The spatial extent of FCBr from density matrices under an energy cap

FCBr lies in the yz plane, with z pointing from C to Br and F on the +y side. It has F–C = 1.28 Å, C–Br = 1.95 Å and ∠FCBr = 107°. Ĥ is the Coulomb Hamiltonian of 10 electrons (40 more are frozen) in 8 orbitals: 5a″² 17a′² 18a′² 6a″² 19a′² of Hartree–Fock (RHF) in cc-pVDZ, and the 3 virtual combinations closest to the STO-3G space. Its rounded integrals define a finite-basis problem, not the continuum one. Energies are in mEh, with totals counted from E(RHF) = −2709.590 Eh. The Fock levels are 5a″ −763 (89% on F), 17a′ −655 (51% on C), 18a′ −451 (77% on Br), 6a″ −448 (94% on Br), 19a′ −408 (54% on Br), 7a″ 116 (85% on C), 20a′ 242 (58% on C) and 21a′ 540 (68% on C). Percentages are uncertified weights of orbitals on atoms and, below, of vectors in excitations i → a of the RHF determinant (only the largest are listed).

ψ is the lowest of 606 ¹A′ states (in Cs), and A is the spatial extent, Σr² over the 10 active electrons, about the centre of nuclear charge (in a₀²). Operators are projected on these states. Enclose ⟨A⟩ in ψ by semidefinite programs over the 583 elements of the one- and two-electron density matrices, given the electron number N, the spin S and an upper bound U on the energy. Bounds are rounded outwards. Widths are taken from the printed bounds; other table entries, intermediate steps and diagnostics use unrounded values.

The one-electron matrix of A has the rounded eigenvalues 5.76, 6.7, 6.73, 7.89, 8.87, 9.36, 14.06, 14.94. Filling the unrounded ones from either end with 5 pairs gives A₋ = 71.8 ≤ A ≤ A₊ = 110.3. Shell by shell, RHF gives 2×14.383 (5a″) + 2×8.970 (17a′) + 2×8.074 (18a′) + 2×6.922 (6a″) + 2×9.921 (19a′) ≈ 96.54. Every state has ⟨O†O⟩ ≥ 0 for O ~ aa (D), a†a† (Q) and a†a (G), and ⟨O†O + OO†⟩ ≥ 0 for aaa (T1) and a†aa (T2). For O ~ a†a that keep its spin and spatial symmetry, the eigenstate ψ also obeys 13 Brillouin equations ⟨[Ĥ, O]⟩ = 0 (B) and, being the lowest, stability, ⟨[O†, [Ĥ, O]]⟩ ≥ 0 (St). So ⟨A⟩ lies between the extremes of A over all density matrices that pass these tests and have ⟨Ĥ⟩ ≤ U; no gap is needed. With U = −48.22, from full CI, verified dual solutions give these intervals, whose widths are in units of 0.324, the distance from RHF's 96.539 to the uncertified true 96.215:
conditions | largest block | seconds | energy ≥ | ⟨A⟩ | width
D and occupations ≤ 2 | 21 | 0.93 | −4552 | [71.8, 109.0] | 110
DQ | 21 | 1.2 | −186 | [89.5, 100.0] | 32
DQG | 34 | 3.2 | −53.0 | [95.2, 97.1] | 5.9
DQG + B | 34 | 2.8 | −53.0 | [95.81, 96.46] | 2.0
DQG + T1 + T2 | 260 | 110 | −48.39 | [96.04, 96.38] | 1.0
DQG + T1 + T2 + B | 260 | 100 | −48.39 | [96.15, 96.27] | 0.37

B removes 66% of the DQG width. It cannot raise the energy bound, since the relaxed set is closed under orbital rotations. T1 and T2 take the distance from that bound to U from 4.78 to 0.17, for which a square-root law predicts a width of 1.9×√(0.17/4.78) ≈ 0.36; it is 0.34. Keeping occupations between 0 and 2, DQG + B gives [95.66, 96.51] without D, [95.1, 96.7] without Q and [90.7, 98.0] without G.

On states of this N and S, with the squares O†O sorted by O's spin, the DQG certificates read, with rounded multipliers, A − 95.2 ⪰ 0.0994(U − Ĥ) + squares, whose mean in ψ includes 54% from singlet G, 20% from triplet G and 15% from singlet Q; and 97.1 − A ⪰ 0.0867(U − Ĥ) + squares, whose mean in ψ includes 53% from singlet G, 25% from triplet G and 12% from singlet Q. DQG's extreme one-electron density matrices (uncertified) differ most in:
element | of A | at the minimum | in ψ | at the maximum
19a′–20a′ | 1.63 | −0.099 | −0.021 | 0.051
17a′–20a′ | 1.17 | −0.083 | −0.027 | 0.030
5a″–7a″ | 1.47 | −0.113 | −0.058 | −0.015
18a′–20a′ | 1.17 | −0.054 | −0.011 | 0.035
The minimum has |⟨[Ĥ, O]⟩| = 72 for the rotation of 19a′ into 20a′, and a violated doublet T2 condition, led by a†(20a′) a(20a′) a(19a′). The maximum has |⟨[Ĥ, O]⟩| = 66 for the rotation of 19a′ into 20a′, and a violated doublet T2 condition, led by a†(20a′) a(21a′) a(17a′).

Looser caps give these intervals, beside the extremes over genuine states under the same cap:
cap U | all ¹A′ states (uncertified) | DQG | DQG + B | DQG + B + St
none | – | [71.8, 110.3] | [76.4, 107.1] | [82.5, 100.2]
0 (RHF) | [93.1, 98.7] | [92.9, 98.8] | [94.6, 97.0] | [94.6, 97.0]
−45.5 (CISD) | [95.5, 96.9] | [95.0, 97.3] | [95.70, 96.53] | [95.70, 96.53]
−48.22 (full CI) | [96.176, 96.253] | [95.2, 97.1] | [95.81, 96.46] | [95.81, 96.46]

Under the RHF and CISD caps, DQG + B gives a narrower interval than perfect knowledge of which density matrices belong to states would. With no cap, B and St leave 46% of DQG's interval, and B alone 80%. The RHF value, 96.539, is first excluded by DQG + B, and DQG + T1 + T2 + B proves that correlation in this space lowers ⟨A⟩ by 0.26 to 0.39 a₀².